Testing eight moments of four fermion modes

The c are fermion operators, and n = c†c. Does any state have these means?
  (a) ⟨n₁⟩ = 0.32, ⟨n₃⟩ = 0.7, ⟨n₄⟩ = 0.94, ⟨n₁n₂⟩ = 0.16, ⟨n₃n₄⟩ = 0, ⟨c†₃c₄⟩ = −0.24, ⟨n₃c†₁c₂⟩ = 0.18, ⟨c†₁c†₃c₄c₂⟩ = 0.32
  (b) ⟨n₁⟩ = 0.3, ⟨n₃⟩ = 0.7, ⟨n₄⟩ = 0.88, ⟨n₁n₂⟩ = 0.06, ⟨n₃n₄⟩ = 0.64, ⟨c†₃c₄⟩ = −0.3, ⟨n₃c†₁c₂⟩ = 0.2, ⟨c†₁c†₃c₄c₂⟩ = 0.1
  (c) ⟨n₁⟩ = 0.56, ⟨n₃⟩ = 0.56, ⟨n₄⟩ = 0.74, ⟨n₁n₂⟩ = 0.26, ⟨n₃n₄⟩ = 0.06, ⟨c†₃c₄⟩ = −0.32, ⟨n₃c†₁c₂⟩ = −0.38, ⟨c†₁c†₃c₄c₂⟩ = −0.02
  (d) ⟨n₁⟩ = 0.64, ⟨n₃⟩ = 0.96, ⟨n₄⟩ = 0.2, ⟨n₁n₂⟩ = 0, ⟨n₃n₄⟩ = 0.16, ⟨c†₃c₄⟩ = −0.08, ⟨n₃c†₁c₂⟩ = −0.32, ⟨c†₁c†₃c₄c₂⟩ = 0.16

(a) For A = x₁·c†₂c₁ + x₂·n₃ + x₃·c†₃c₄ with real x, every state has ⟨A†A⟩ = xᵀMx ≥ 0 (the G condition). Here Mᵢⱼ is the real part of ⟨Oᵢ†Oⱼ⟩, for the operators O in A. The given means are real, so the adjoint of each operator has the same mean:
  M₁₁ = ⟨n₁⟩ − ⟨n₁n₂⟩; M₁₂ = ⟨n₃c†₁c₂⟩; M₁₃ = ⟨c†₁c†₃c₄c₂⟩
  M₂₂ = ⟨n₃⟩; M₂₃ = ⟨c†₃c₄⟩
  M₃₃ = ⟨n₄⟩ − ⟨n₃n₄⟩
With the given numbers, M = [[0.16, 0.18, 0.32], [0.18, 0.7, −0.24], [0.32, −0.24, 0.94]]. No principal 2 × 2 minor is negative. Completing squares,
  50xᵀMx = (1/8)(8x₁ + 9x₂ + 16x₃)² + 15(−2x₂ + x₃)² − (281/8)x₂².

The squared forms are independent, so a negative coefficient makes xᵀMx negative for some x, and no state has these means. For example, A = −n₃ + 2c†₂c₁ − c†₃c₄ demands 4⟨n₁⟩ + ⟨n₃⟩ + ⟨n₄⟩ + 2⟨c†₃c₄⟩ − 4⟨n₁n₂⟩ − ⟨n₃n₄⟩ − 4⟨n₃c†₁c₂⟩ − 4⟨c†₁c†₃c₄c₂⟩ ≥ 0, but 4·0.32 + 0.7 + 0.94 + 2·(−0.24) − 4·0.16 − 4·0.18 − 4·0.32 = −0.2.

(b) With the given numbers, M = [[0.24, 0.2, 0.1], [0.2, 0.7, −0.3], [0.1, −0.3, 0.24]]. Completing squares,
  50xᵀMx = (5/7)(2x₁ + 7x₂ − 3x₃)² + (13/21)(5x₁ + 3x₃)² − (19/3)x₁².

No state has these means: A = −n₃ + c†₂c₁ − c†₃c₄ demands ⟨n₁⟩ + ⟨n₃⟩ + ⟨n₄⟩ + 2⟨c†₃c₄⟩ − ⟨n₁n₂⟩ − ⟨n₃n₄⟩ − 2⟨n₃c†₁c₂⟩ − 2⟨c†₁c†₃c₄c₂⟩ ≥ 0, but 0.3 + 0.7 + 0.88 + 2·(−0.3) − 0.06 − 0.64 − 2·0.2 − 2·0.1 = −0.02.

(c) With the given numbers, M = [[0.3, −0.38, −0.02], [−0.38, 0.56, −0.32], [−0.02, −0.32, 0.68]]. Completing squares,
  50xᵀMx = (1/15)(15x₁ − 19x₂ − x₃)² + (1/885)(59x₂ − 259x₃)² − (2470/59)x₃².

No state has these means: A = 2n₃ + 2c†₂c₁ + c†₃c₄ demands 4⟨n₁⟩ + 4⟨n₃⟩ + ⟨n₄⟩ + 4⟨c†₃c₄⟩ − 4⟨n₁n₂⟩ − ⟨n₃n₄⟩ + 8⟨n₃c†₁c₂⟩ + 4⟨c†₁c†₃c₄c₂⟩ ≥ 0, but 4·0.56 + 4·0.56 + 0.74 + 4·(−0.32) − 4·0.26 − 0.06 + 8·(−0.38) + 4·(−0.02) = −0.28.

(d) With the given numbers, M = [[0.64, −0.32, 0.16], [−0.32, 0.96, −0.08], [0.16, −0.08, 0.04]]. Completing squares,
  25xᵀMx = (4x₁ − 2x₂ + x₃)² + 20x₂².

No square has a negative coefficient, which proves nothing by itself. But the means are those of 4|1010⟩ − 2|0110⟩ + |0101⟩ − 2|0011⟩ (created in the order of the modes), of squared norm 25.